Branching on symmetry in a 2-RDM bound: 8 electrons in 6 orbitals of carbonyl ylide with its O–C3 bond stretched to 1.70 Å

Carbonyl ylide (C₂H₄O, SMILES C=[O+][CH2-], with its heavy atoms numbered from the left), with its O–C3 bond stretched from 1.29 to 1.70 Å. Bond lengths in Å: C1–O 1.28; C3–H6 1.08. We keep 8 electrons in 6 localized RHF/6-31G* orbitals, and freeze the other 16. Filled in the mean field: 1 = sp(O), 2 = σ(C3–H6), 3 = π(C1–O), 4 = p(C3). Empty: 5 = π*(C1–O), 6 = σ*(C3–H6).

H = Σ h_pq E_pq + ½ Σ (pq|rs)(E_pq E_rs − δ_qr E_ps), where E_pq = a_p†a_q + b_p†b_q, and a and b annihilate up and down electrons. Our bounds are for this finite model, defined by these rounded integrals, with h_pq = h_qp, (pq|rs) = (qp|rs) = (rs|pq) and all others zero. Repulsion integrals under 2 were replaced by their mean field. All energies are in millihartree.
h11 = −3833, h22 = −3106, h33 = −3284, h44 = −2631, h55 = −2558, h66 = −2188, h12 = 18, h16 = −35, h26 = −299, h34 = −185, h35 = 569, h45 = −81
(11|11) = 902, (11|22) = 225, (11|33) = 598, (11|44) = 276, (11|55) = 458, (11|66) = 230, (22|22) = 694, (22|33) = 225, (22|44) = 441, (22|55) = 234, (22|66) = 643, (33|33) = 592, (33|44) = 272, (33|55) = 489, (33|66) = 224, (44|44) = 472, (44|55) = 278, (44|66) = 427, (55|55) = 491, (55|66) = 231, (66|66) = 646
(13|13) = 54, (14|14) = 2, (15|15) = 32, (16|16) = 3, (24|24) = 42, (25|25) = 6, (26|26) = 154, (34|34) = 15, (35|35) = 143, (45|45) = 62, (46|46) = 24, (56|56) = 4
(11|12) = 2, (11|16) = 35, (11|26) = 35, (11|34) = 35, (11|35) = −192, (11|45) = −43, (22|16) = −14, (22|26) = 14, (22|34) = 21, (22|35) = −22, (22|45) = 91, (33|16) = 19, (33|26) = 30, (33|34) = 11, (33|35) = −112, (33|45) = −64, (44|12) = −4, (44|16) = −7, (44|26) = 91, (44|34) = 24, (44|35) = −26, (44|45) = 85, (55|16) = 12, (55|26) = 32, (55|34) = −15, (55|35) = −7, (55|45) = −70, (66|16) = −14, (66|26) = −13, (66|34) = 21, (66|35) = −25, (66|45) = 87
(12|26) = −5, (13|14) = 8, (13|15) = −40, (13|24) = 2, (14|15) = −6, (15|24) = −3, (16|35) = −8, (16|45) = −6, (23|24) = 2, (24|25) = 16, (24|46) = 28, (24|56) = 11, (25|46) = 11, (25|56) = 4, (26|34) = 8, (26|35) = −9, (26|45) = 28, (34|35) = −39, (34|45) = 17, (35|45) = −21, (46|56) = 10

We want a narrow window on the energy E of the lowest singlet. Does symmetry help more than further positivity conditions? The variational 2-RDM (two-electron reduced density matrix) lower bound, or bootstrap, is a semidefinite program. Its unknowns are the one- and two-body moments (expectation values), and it minimizes ⟨H⟩ under conditions that the true state meets. The moments that it finds, the minimizer, need not be those of any state. They can be taken real, and averaged over spin rotations and the changes of orbitals' signs that leave H unchanged. We start with the sum rules ⟨N⟩ = 8, ⟨E_pq N⟩ = 8⟨E_pq⟩ and ⟨S²⟩ = 0, and with ⟨O†O⟩ ≥ 0 for every O that removes two electrons (the P condition), adds two (Q) or moves one (G). Our plan from the start is to branch on a symmetry. In the first step we compare that with some cheap conditions, and then we set a target for the gap. At each later step we try further conditions, going on to larger ones, up to a limit, if none gains much. We shortlist them by their results, and from that list keep the cheapest that meets the target, or else the cheapest that gains at least nine tenths as much as the best.

For orbital 1, say, α1 = a1†a1, β1 = b1†b1, α1′ = 1 − α1, n1 = E11, m1 = 2 − n1, S1 is its spin, and s1 and d1 project on single and double occupation. A configuration lists the number of electrons in each orbital. The upper bound comes from a trial state, here the lowest singlet eigenvector, at −15179.919. Its main configurations, with their weights rounded down, are 222200 92.3%, 220220 3.1%, 222020 1.4%, 221120 1.1%, 222110 0.76%, 202202 0.66%. Numbers are computed in floating point unless they are called proved. Proved bounds are rounded outwards. Unproved energies and gains can be off by 1 in their last digit, as we round them so that they add up. Working uses the printed numbers, an expectation value given without working uses the unrounded moments, and a 0 may be a small number rounded.

Step 1. P, Q and G give −15181.932, which leaves a gap of 2.013. We show a few of the moments, rounded, in units of 10⁻⁴. We mostly pick ones that differ a lot from the trial state's, or that a test below depends on.
moment | meaning | trial state | minimizer
d6 | σ*(C3–H6) doubly occupied | 74 | 89
m4n6 | holes in p(C3) times electrons in σ*(C3–H6) | 37 | 150
n5n6 | electrons in π*(C1–O) times electrons in σ*(C3–H6) | 42 | 189
S4·S5 | spin correlation of p(C3) and π*(C1–O) | −65 | −96
S4·S6 | spin correlation of p(C3) and σ*(C3–H6) | 4 | 15
E54 | an electron from p(C3) to π*(C1–O) | −1000 | −1049
E64² | a pair from p(C3) to σ*(C3–H6) | −285 | −667
Against the trial state, the minimizer changes the terms of H that move no electrons by +3.44. Among the others, it saves most on moving an electron from p(C3) to π*(C1–O) (−1.76), then a pair from p(C3) to σ*(C3–H6) (−0.92), then a pair from p(C3) to π*(C1–O) (−0.85).
With K = n5 + n6 electrons excited, ⟨K(K − 1)⟩/⟨K⟩ would be 1 for double excitations alone. It is 0.96 in the trial state and 1.11 in the minimizer, whose excitations come in larger bunches.

To find the numbered tests, we scan thousands of simple inequalities at the minimizer, and pick a few that it breaks, favouring short ones with a large estimated gain.

(1) W = S5·S6 − 2 S4·S6 vanishes unless σ*(C3–H6) has an unpaired electron. If only orbital 5 has one too, W ≥ −¾, and if only 4 has, W ≥ −½. If both have, W is −¼ in the quartet and ¼ ± ½√7 in the doublets. So, rounding down, W ≥ −(9/8) s6.
⟨(9/8) s6 + S5·S6 − 2 S4·S6⟩ = (9/8)(18) + (−21) − 2(15) ≈ −31, which is impossible. The trial state gives 5.8. Mixing in 31/36.8 ≈ 84% of the trial state would repair it, so alone it can close at most that much of the gap.

Erdahl's T1 condition is ⟨O†O + OO†⟩ ≥ 0 for any sum O of products of three annihilators. The three-body terms cancel. T2 is like T1, but for products of a creator followed by two annihilators. Braces limit O to some orbitals. Doublet or quartet limits O to that spin. We can ask that a few orbitals have a positive reduced density matrix, with only the electron numbers and spins that the other orbitals can complete. Its higher moments are new unknowns, shared with any other condition on those orbitals.
A condition's cost is its number of Lagrange multipliers: one for an equation or inequality, and r(r + 1)/2 for each spin block with r rows, which makes 2034 for P, Q and G. Its least eigenvalue is that of its matrix at the current minimizer, in the moments' units, with a row for each distinct product of operators. Its gain is the rise in the bound when we add it and solve again. A density matrix has a row for each allowed state. Higher moments are chosen to make the least eigenvalue as large as possible, even where kept conditions share them.
To search for good orbitals for a type of condition, we estimate the gains of many choices, solve with up to three of the most promising, and list the best. Other candidates may just take the orbitals of a numbered test. In all we solve with 11 conditions, and list 5.
condition | cost | least eigenvalue | gain
(1) alone | 1 | – | 0.154
T1 on {2,4,6} | 37 | −15 | 0.407
density matrix of {2,4,6} | 91 | −2.1 | 0.962
density matrices of {2,4,6}, {2,5,6} and {3,4,5} | 273 | −2.2 | 1.233
quartet T2 on {2,4,5,6} | 300 | −26 | 1.344

Now consider symmetry. Every term of H changes the number of electrons in {1,2,6} by an even amount, so an eigenstate can be taken to have a definite parity there, which is that of the number of singly occupied orbitals.
{1,2,6} is even in the trial state, which requires four inequalities. The minimizer does worst on s1 + s2 − s6 ≥ 0, with ⟨s1 + s2 − s6⟩ = 5 + 17 − 18 = 4, which passes this test.

We can add the density matrix of such a set with both parities, or branch: solve once with only its even states and once with only its odd ones, and take the lower of the two bounds.
orbitals | both parities | even | odd | gain
{1,2,6} | −15181.882 | −15181.674 | −14730.892 | 0.258
As planned, we branch on {1,2,6}, which gains less than the best of the conditions above, even though we put a low cap on their cost. The density matrix with both parities already gives 0.050 of that gain. Adding all of T1 instead would gain 1.575 at a cost of 2695. The odd branch is already above the trial state, so only the even one needs more work, and its gap is 1.755. We set a target of 0.3. From now on, a density matrix keeps only the states that can occur in that branch.

Step 2.
moment | meaning | trial state | minimizer
d6 | σ*(C3–H6) doubly occupied | 74 | 87
m4n6 | holes in p(C3) times electrons in σ*(C3–H6) | 37 | 153
n5n6 | electrons in π*(C1–O) times electrons in σ*(C3–H6) | 42 | 196
S5·S6 | spin correlation of π*(C1–O) and σ*(C3–H6) | −11 | −22
E54 | an electron from p(C3) to π*(C1–O) | −1000 | −1031
⟨K(K − 1)⟩/⟨K⟩ is 1.12, against 0.96 in the trial state.

(2) The spin of π*(C1–O) can couple to σ*(C3–H6) only while that holds one electron, and S5·S6 is −¾ in a singlet and ¼ in a triplet. So S5·S6 ≥ −¾ s6.
⟨¾ s6 + S5·S6⟩ = ¾(17) + (−22) = −9.25, which is impossible. The trial state gives 5.

(3) X = α2′ + β5 − α6 takes integer values, so X(X − 1) ≥ 0.
⟨½X(X − 1)⟩ = ⟨α6 + α2′β5 − α2′α6 − β5α6⟩ = 96 + 29 − 85 − 56 = −16, which is impossible. The trial state gives 2.8. So alone it can close at most 16/18.8 ≈ 85% of the gap.

T2′ extends T2 by letting each of its two squares add its own single annihilators, on any of the same orbitals, to O. Three sets in braces give the orbitals for each of O's three factors.
We solve with 17 conditions, and list 9.
condition | cost | least eigenvalue | gain
(3) alone | 1 | – | 0.361
density matrix of {5,6} | 15 | −1.6 | 0.106
quartet T2 on {2,5,6} | 45 | −18 | 0.508
quartet T2 on {4,5,6}†{2,6}{4,6} | 45 | −22 | 0.732
density matrix of {2,4,6} | 80 | −2.8 | 0.833
density matrix of {2,5,6} | 80 | −1.9 | 0.690
T2′ on {4,6} | 81 | −16 | 0.170
T1 on {2,4,5,6} | 220 | −29 | 1.056
quartet T2 on {2,4,5,6} | 300 | −25 | 1.159
We keep T1 on {2,4,5,6}, and the gap falls to 0.699.

Step 3. The unit is now 10⁻⁵.
moment | meaning | trial state | minimizer
m1n6 | holes in sp(O) times electrons in σ*(C3–H6) | 32 | 193
m2n6 | holes in σ(C3–H6) times electrons in σ*(C3–H6) | 3044 | 3146
m4n6 | holes in p(C3) times electrons in σ*(C3–H6) | 368 | 715
n5n6 | electrons in π*(C1–O) times electrons in σ*(C3–H6) | 417 | 921
E52E64 | electrons from σ(C3–H6) to π*(C1–O) and from p(C3) to σ*(C3–H6) | −1555 | −3034

(4) This tests the amplitude for moving two electrons from p(C3) and π*(C1–O) to σ(C3–H6) and σ*(C3–H6) with the T2 operators u = b5†a2a6 and v = b6†a4a6, writing (u,v) for ⟨u†v + vu†⟩.
(u,u) = ⟨α2β5′α6 + α2′β5α6′⟩ = ⟨α6 + α2′β5 − α2′α6 − β5α6⟩ = 891 + 168 − 805 − 279 = −25, which is already impossible
(v,v) = ⟨α4α6β6′ + α4′α6′β6⟩ = ⟨α6 − α4′α6 + α4′β6 − α6β6⟩ = 891 − 165 + 192 − 766 = 152
(u,v) = ⟨−a2†b6†b5a4⟩ = 50
For O = 3u − v, (O,O) = 9(−25) + 152 − 6(50) = −373, which is impossible. The trial state gives 160. So alone it can close at most 373/533 ≈ 70% of the gap.

(5) X = α1′ + α2′ + β5 − α6 takes integer values, so X(X − 1) ≥ 0.
⟨½X(X − 1)⟩ = ⟨α6 + α1′α2′ + α1′β5 − α1′α6 + α2′β5 − α2′α6 − β5α6⟩ = 891 + 12 + 46 − 58 + 168 − 805 − 279 = −25, which is impossible. The trial state gives 47. So alone it can close at most 25/72 ≈ 35% of the gap.

We solve with 16 conditions, and list 9.
condition | cost | least eigenvalue | gain
(5) alone | 1 | – | 0.017
(4) alone | 1 | – | 0.055
(4) with any coefficients | 3 | −37 | 0.059
T1 on {3,4,5} | 37 | −29 | 0.022
T2′ on {1,2} | 81 | 18 | 0.000
quartet T2 on {2,3,4,5,6}†{2,6}{5,6} | 120 | −80 | 0.083
quartet T2 on {2,4,5,6} | 300 | −117 | 0.180
T1 on {3,5}{4,6}{2,3,4,5,6} | 336 | −44 | 0.037
density matrix of {2,4,5,6} | 364 | −9.5 | 0.443
We keep the density matrix of {2,4,5,6}, and the gap falls to 0.256.

That meets the target. Without branching, the same additions and the density matrix of {1,2,6} with both parities would leave 0.261. For comparison, the even branch would leave 0.409 with all of T1 at a cost of 2695, or 0.018 with all of T2′ at a cost of 30201.

For the conditions that we kept, the Lagrange multipliers write H as a constant plus terms with nonnegative expectation values (a sum-of-squares certificate, too long to print). Rounding them and the trial state, checking in exact arithmetic and rounding the result outwards proves that the odd branch is at least −14730.893, and that −15180.176 ≤ E ≤ −15179.918.
Evaluating the certificate in the trial state shows where the remaining gap is, rounded so as to add up: 0.001 in P, 0.044 in Q, 0.129 in G, 0.022 in the density matrix of {1,2,6} and 0.060 in the density matrix of {2,4,5,6}. The other condition has under 0.001.